An exciton in a polarizable monolayer

The Rytova–Keldysh attraction with screening length r₀ = 2 is v = ∫₀^∞ e^(−t) dt/√(r² + 4t²). In excitonic units the relative motion in the continuum plane has H = −½∇² + V, with V = −v. Enclose E, the second level with angular momentum m = 0.

Bounds are rounded outwards (lower ones down, upper ones up), and coefficients so as to lower each tangent and raise the parabola. Gaps and percentages come from the printed numbers.

Near 0, v ≈ 0.5 ln(2.246/r) + 0.25r, and far out v ≈ 1/r − 4/r³. Since V ≥ −1/r, the Coulomb level with one node, n = 3/2, gives E ≥ −1²/(2·1.5²) = −2/9. V is convex in 1/r, so it lies above its tangent at r = 3.3, −0.0506 − 0.6843/r. Hence E ≥ −0.0506 − 0.6843²/(2·1.5²) ≥ −0.1547. V is concave in r², so it lies below the parabola −0.1426 + 0.0004581r² that touches at r = 10. Its frequency is ω = √0.0009162, so E ≤ −0.1426 + 3ω ≤ −0.0517.

Some values, each from the unrounded v:
r | r·v | V | tangent | parabola
0.2 | 0.251 | −1.25 | −3.47 | −0.143
0.7 | 0.506 | −0.723 | −1.03 | −0.142
2 | 0.755 | −0.377 | −0.393 | −0.141
3 | 0.835 | −0.278 | −0.279 | −0.138
5 | 0.911 | −0.182 | −0.187 | −0.131
7 | 0.945 | −0.135 | −0.148 | −0.120
10 | 0.968 | −0.0968 | −0.119 | −0.0968
20 | 0.991 | −0.0495 | −0.0848 | 0.0406
30 | 0.996 | −0.0332 | −0.0734 | 0.270

Temple's E ≥ ⟨H⟩ − variance/(ρ − ⟨H⟩) needs a floor ρ under all but two levels of m = 0. The tangent at r = 7.4, with n = 5/2, gives −0.0106 − 0.8713²/(2·2.5²) ≥ −0.0714. That is used as ρ.

Lehmann's and Ritz's bounds from (1 + αr)exp(−αr), with a geometric sequence of α chosen afresh in each row. The moments (uncertified) are Ritz's, and the variance is that of the mixture with the highest Temple bound. Gaps are relative to the binding at the best upper bound.
functions | first α | ratio | ⟨r⟩ | ⟨v⟩ | variance | lower | upper | gap/binding | seconds, given the α
2 | 0.28 | 3 | 7.42 | 0.170 | 3.7e-4 | −0.118 | −0.107 | 0.10 | 0.2
3 | 0.33 | 2 | 7.17 | 0.172 | 2.1e-4 | −0.1138 | −0.1080 | 0.053 | 0.03
4 | 0.4 | 1.5 | 6.72 | 0.180 | 1.4e-4 | −0.1123 | −0.1086 | 0.034 | 0.04
6 | 0.4 | 1.5 | 6.69 | 0.181 | 3.2e-5 | −0.10948 | −0.10867 | 0.0075 | 0.05
9 | 0.4 | 1.5 | 6.68 | 0.181 | 3.3e-6 | −0.108763 | −0.108679 | 7.7e-4 | 0.07
13 | 0.4 | 1.5 | 6.68 | 0.181 | 1.0e-6 | −0.108701 | −0.108680 | 1.9e-4 | 0.08
18 | 0.08 | 1.5 | 6.66 | 0.181 | 4.6e-8 | −0.1086887 | −0.1086874 | 1.2e-5 | 0.1

So −0.1086887 ≤ E ≤ −0.1086874. Half of the variance comes from r < 0.64 with two functions, and from r < 0.0013 with 18. Relative to the binding energy, the earlier lower bounds fall short of the best upper one by 104% (Coulomb) and 42% (tangent). With reduced mass 0.2 and mean permittivity 3, the units are 0.794 nm and 605 meV, and the binding is about 65.8 meV.

Varying r₀:
r₀ | tangent | parabola | lower | upper
0.7 | −0.1988 | −0.0548 | −0.14512 | −0.14509
1.4 | −0.1721 | −0.0533 | −0.12151 | −0.12149
2 | −0.1547 | −0.0517 | −0.10869 | −0.10868
2.8 | −0.1373 | −0.0495 | −0.09658 | −0.09655
5.6 | −0.1014 | −0.0429 | −0.07259 | −0.07258